Order of two Bloch levels at Γ in a tetragonal lattice with space group P4₂/mnm

A particle in the infinite continuum has H = −∇² + V, with

V = −0.8 C₁ − 1.5 C₂
C₁ = cos x cos z + cos y cos z
C₂ = sin x sin y cos z

The coordinates are the phases bᵢ·r of the cell's reciprocal basis, so ∇² = ∂x² + ∂y² + 0.75∂z², with energies in units of ħ²b₁²/2m. Reciprocal vectors G = (h, j, l) have integer entries, and |G|² = h² + j² + 0.75l².

At Bloch vector k = (0, 0, 0), sector A is even under (x, y, z) → (y, x, z) and (x, y, −z), and odd under (−x + π, y + π, z + π). Sector B is even under (−y, −x, z), and odd under (−x + π, y + π, z + π) and (−y, −x, −z). Bound their lowest levels, E_A and E_B, and Δ = E_B − E_A.

Bounds are rounded outwards (lower ones down, upper ones up). Percentages and bounds on Δ come from the printed numbers.

Term by term V ≥ −(0.8×2 + 1.5×1) = −3.1, and subdividing the cell proves V ≥ v = −1.93.

Sector A has symmetrized waves of kinetic energy 0.75, 1, 2, …, of which eight are needed.

function | kinetic energy t | mean square
f₁ = cos z | 0.75 | 1/2
f₂ = cos x + cos y | 1 | 1
f₃ = sin x sin y | 2 | 1/4
f₄ = cos x cos y cos z | 2.75 | 1/8
f₅ = cos x cos 2z + cos y cos 2z | 4 | 1/2
f₆ = cos 2x cos z + cos 2y cos z | 4.75 | 1/2
f₇ = sin x sin y cos 2z | 5 | 1/8
f₈ = sin 2x sin y cos z + sin x sin 2y cos z | 5.75 | 1/4

C₁f₁ = (1/2) f₂ + (1/2) f₅
C₂f₁ = (1/2) f₃ + (1/2) f₇
Vf₁ = −0.4 f₂ − 0.75 f₃ − 0.4 f₅ − 0.75 f₇
C₁f₂ = f₁ + 2 f₄ + (1/2) f₆
C₂f₂ = (1/2) f₈
Vf₂ = −0.8 f₁ − 1.6 f₄ − 0.4 f₆ − 0.75 f₈

So f₁ has energy θ = 0.75, and squared couplings (after normalization) w₂ = 0.4²×2 = 0.32, w₃ = 0.75²/2 = 0.28125, w₅ = 0.4² = 0.16 and w₇ = 0.75²/4 = 0.140625. Orthogonal to f₁ and f₂, H ≥ t + v ≥ 2 − 1.93 = 0.07. So E = −0.35 is a lower bound if the Schur complement of H − E on f₁ and f₂ is nonnegative. Each other function lowers that by at most the product of its couplings over t + v − E, which leaves 1/2 × [[a, b], [b, c]], with
a = 1.1 − 0.28125/0.42 − 0.16/2.42 − 0.140625/3.42 ≥ 0.323
c = 2.7 − 0.64/1.17 − 0.16/3.17 − 0.28125/4.17 ≥ 2.035
b = −0.8
As a > 0 and ac ≥ b², E_A ≥ −0.35. From above, f₁ + u f₂ has energy (0.75 − 1.6 u + 2 u²)/(1 + 2 u²), and u = 0.57 gives E_A ≤ 0.30.

Sector B starts at t = 0.75, 2.75, 4, …, of which ten are needed.

function | t | mean square
g₁ = sin z | 0.75 | 1/2
g₂ = cos x cos y sin z | 2.75 | 1/8
g₃ = cos x sin 2z + cos y sin 2z | 4 | 1/2
g₄ = cos 2x sin z + cos 2y sin z | 4.75 | 1/2
g₅ = sin x sin y sin 2z | 5 | 1/8
g₆ = sin 2x sin y sin z + sin x sin 2y sin z | 5.75 | 1/4
g₇ = sin 3z | 6.75 | 1/2
g₈ = cos x cos y sin 3z | 8.75 | 1/8
g₉ = cos 2x sin 3z + cos 2y sin 3z | 10.75 | 1/2
g₁₀ = sin 2x sin y sin 3z + sin x sin 2y sin 3z | 11.75 | 1/4

C₁g₁ = (1/2) g₃
C₂g₁ = (1/2) g₅
Vg₁ = −0.4 g₃ − 0.75 g₅
C₁g₃ = (1/2) g₁ + g₂ + (1/4) g₄ + (1/2) g₇ + g₈ + (1/4) g₉
C₂g₃ = (1/4) g₆ + (1/4) g₁₀
Vg₃ = −0.4 g₁ − 0.8 g₂ − 0.2 g₄ − 0.375 g₆ − 0.4 g₇ − 0.8 g₈ − 0.2 g₉ − 0.375 g₁₀

Here θ = 0.75, and w₃ = 0.4² = 0.16 and w₅ = 0.75²/4 = 0.140625. Keeping g₁ and g₃, with E = 0.626 below 2.75 − 1.93:
a = 0.124 − 0.140625/2.444 ≥ 0.0664
c = 3.374 − 0.16/0.194 − 0.04/2.194 − 0.0703125/3.194 − 0.16/4.194 − 0.16/6.194 − 0.04/8.194 − 0.0703125/9.194 ≥ 2.4325
b = −0.4
As a > 0 and ac ≥ b², E_B ≥ 0.626. From above, g₁ + u g₃ has energy (0.75 − 0.8 u + 4 u²)/(1 + u²), and u = 0.12 gives E_B ≤ 0.702.

So far 0.326 ≤ Δ ≤ 1.052, which already puts A lower. Now let P project on a sector's n functions of least kinetic energy, listed above or not. Ritz's upper bound ignores the rest. Schur's lower bound keeps the couplings to them, but lowers V to −1.93 among them. Aronszajn's lowers W = V + 1.93 ≥ 0 to WP(PWP)⁻¹PW, and also bounds the second level, which Temple's inequality needs.

sector | n | Ritz (upper) | Schur | Aronszajn | Temple | (upper − best lower)/splitting | time
A | 1 | 0.75 | −1.14 | −0.96 | no bound | 292% | 4 ms
A | 3 | 0.20 | −0.05 | 0.00 | −0.58 | 34% | 4 ms
A | 8 | 0.103 | 0.068 | 0.072 | −0.026 | 5.3% | 6 ms
A | 18 | 0.08010 | 0.07957 | 0.07959 | 0.07525 | 0.087% | 5 ms
A | 40 | 0.07964458 | 0.07964406 | 0.07964407 | 0.07963476 | 8.7×10⁻⁵% | 9 ms
B | 1 | 0.75 | 0.58 | 0.59 | −3.55 | 27% | 4 ms
B | 3 | 0.701 | 0.641 | 0.643 | 0.622 | 9.9% | 5 ms
B | 7 | 0.66663 | 0.66576 | 0.66578 | 0.66325 | 0.14% | 4 ms
B | 17 | 0.665958 | 0.665928 | 0.665928 | 0.665776 | 0.0051% | 6 ms
B | 38 | 0.66593213 | 0.66593202 | 0.66593203 | 0.66593103 | 1.7×10⁻⁵% | 7 ms

Hence 0.58628745 ≤ Δ ≤ 0.58628806, and A is lower. Among all the levels at this k (uncertified), E_A is band 2 and E_B is band 5.

First-order perturbation theory gives Δ = 0, missing the splitting. Second order gives 0.75 − 0.32/0.25 − 0.28125/1.25 − 0.16/3.25 − 0.140625/4.25 ≈ −0.8373 for A, which is provably too low, by about 156% of |Δ|. For B it gives 0.75 − 0.16/3.25 − 0.140625/4.25 ≈ 0.6677, which is provably too high, by about 0.30% of |Δ|.

Against E_B ≈ 0.665932, at n = 7 the Ritz value, 0.666629, is 0.000697 too high and the Schur bound, 0.665767, is 0.000165 too low. The omitted part of the state has mean kinetic energy 10 and mean potential −0.3 (uncertified), where the bound assumes −1.93. Giving every omitted function the least of their kinetic energies, 8, makes the Schur bound 0.665403, which multiplies its error by 3.2. Using the floor −3.1 instead makes the Schur bound 0.665600, which multiplies its error by 2.0.